Local-energy lower bounds in the S sector of charges −3, −2, +6 with masses 1, 3, 2

Particles 1, 2 and 3 have charges −3, −2, +6 and masses 1, 3, 2, and move in continuous space. With ħ = 1,
H = p₁²/2 + p₂²/6 + p₃²/4 − 18/r₁ − 12/r₂ + 6/r₁₂,
where r₁ and r₂ are measured from particle 3 and p₃ = −p₁ − p₂.
The S sector has L = 0 and even parity. Its continuum starts at E∞ = −108, the 1s energy of the pair (1, 3), whose reduced mass is 2/3. Bound the bottom E₁ of its spectrum from below without knowing any higher level, with gaps relative to the binding energy B = E∞ − E₁.

Bounds and the final range are rounded outwards (lower ends down, upper ends up). Gaps come from the printed numbers.

Barta's inequality. Take φ = exp(−S), which needn't be normalizable. Writing ψ = φf gives ⟨H⟩ = ∫ |φ|² Σᵢ|∇ᵢf|²/(2mᵢ) + ⟨Hφ/φ⟩, so E₁ is at least the infimum of the local energy Hφ/φ = V + Σᵢ(ΔᵢS − |∇ᵢS|²)/(2mᵢ). The poles of the potential V cancel if S's slope in each distance is exactly that pair's reduced mass times its attraction, here (2/3) × 18, 1.2 × 12 and −0.75 × 6. That gives S₀ = 12r₁ + 14.4r₂ − 4.5r₁₂ and, with θᵢ the angle at particle i,
Hφ/φ = −207.9 + 54 cos θ₁ + 21.6 cos θ₂ − 86.4 cos θ₃.
This is least on a straight line, since a stationary triangle would need all three cosines' coefficients to share a strict sign. With particle 1, 2 or 3 in the middle it is −326.7, −261.9 or −45.9, so E₁ ≥ −326.7. Dropping the repulsion and p₃² gives −378, which is worse. From above, 126 Hylleraas terms give E₁ ≤ −152.28, which sets the scale B ≈ 44.28.

Cubic corrections. Take S = S₀ + P/(ℓ² + r₁² + r₂²) with ℓ = 0.2, where the cubic P leaves those slopes unchanged wherever two particles meet. Hφ/φ is concave in P, so the best P solves a convex problem. Its terms were dropped one at a time, always the one least missed on a sample of triangles. The table admits them in the reverse order, and gives the best bound so far:
term added | E₁ ≥ | gap/B
r₁₂² | −326.7 | 3.9
r₂(r₁² − r₁₂²) | −266 | 2.6
r₁³ | −235.1 | 1.9
r₂³ | −232.2 | 1.8
r₁₂³ | −228.4 | 1.7
[r₁r₂(r₁ + r₂ − r₁₂) + r₁₂(r₁² + r₂²)/2] | −227.7 | 1.7
r₁(r₂² − r₁₂²) | −206.7 | 1.2
r₂² | −203.7 | 1.2
r₁² | −201 | 1.1
r₁₂(r₁² − r₂²) | −200.2 | 1.1
With all the terms, ℓ = 0.03 gives −227.9, ℓ = 0.08 gives −211.1, ℓ = 0.4 gives −209.1 and ℓ = 0.9 gives −251.

Certificates. Clearing denominators turns Hφ/φ − E into a polynomial of degree 11, and its Bernstein coefficients are checked to be nonnegative on boxes of size and shape that cover all triangles, however large. With P's coefficients rounded, which can cost a little,
P = 0.95r₁₂² − 4.4r₂(r₁² − r₁₂²) proves E₁ ≥ −267;
P = 1.1r₁₂² − 3.1r₁³ − 2.5r₂(r₁² − r₁₂²) proves E₁ ≥ −236.8;
P = 0.31r₁² + 0.79r₂² + 1.2r₁₂² − 6.5r₁³ − 8.7r₂³ − 4.2r₁₂³ − 5.2r₁(r₂² − r₁₂²) − 6.1r₂(r₁² − r₁₂²) + 6.2[r₁r₂(r₁ + r₂ − r₁₂) + r₁₂(r₁² + r₂²)/2] proves E₁ ≥ −202.4. On a few triangles, the local energy of S₀ compares as follows with that for the last P, whose three parts use the unrounded slopes:
r₁, r₂, r₁₂ | Hφ/φ for S₀ | S's three slopes | V | terms linear in S | quadratic term | Hφ/φ
0.07, 0.14, 0.07 | −327 | 11.3, 10.9, 0.0267 | −257.1 | 309.6 | −207.0 | −154.5
0.07, 0.14, 0.14 | −197 | 11.1, 11.0, 2.40 | −300.0 | 295.5 | −176.7 | −181.2
0.07, 0.35, 0.28 | −327 | 12.0, 4.72, 3.42 | −270.0 | 281.4 | −117.6 | −106.2
0.14, 0.07, 0.07 | −262 | 8.32, 14.4, −0.110 | −214 | 254 | −198 | −158
0.14, 0.21, 0.28 | −130 | 9.46, 8.47, 3.45 | −164 | 103 | −126 | −187
0.14, 0.7, 0.7 | −190 | 12.8, 4.58, 1.82 | −137 | 141 | −143 | −139
0.35, 0.14, 0.28 | −221 | 4.28, 14.0, 2.74 | −116 | 105 | −126 | −137
0.42, 0.56, 0.7 | −158 | 9.24, 6.86, 1.93 | −56 | 27 | −100 | −129

What holds the cubic bound down at ℓ = 0.2. The dual optimum (uncertified) is a distribution over the triangles where Hφ/φ is least. Each row merges nearby triangles and shows the heaviest:
weight | r₁, r₂, r₁₂
49% | 0.124, 0.138, 0.216
19% | 0.0589, 0.0589, ≈ 0 (flat)
12% | infinitely large, as 1.00 : 1.00 : ≈ 0 (flat)
11% | 0.117, 0.007, 0.110 (flat)
5% | infinitely large, as ≈ 0 : 1.00 : 1.00 (flat)
4% | ≈ 0, 0.128, 0.128 (flat)
< 1% | all others

Higher degrees. Take S = S₀ + P/(ℓ² + r₁² + r₂²)ⁿ, with P of degree 2n + 1 and ℓ from a coarse scan:
n | coefficients | ℓ | E₁ ≥ | gap/B | seconds
1 | 10 | 0.2 | −200.2 | 1.1 | 1
2 | 40 | 0.2 | −159.15 | 0.16 | 6
3 | 98 | 0.1 | −153.46 | 0.027 | 40
So −153.46 ≤ E₁ ≤ −152.28. The binding energy lies between 44.28 and 45.46.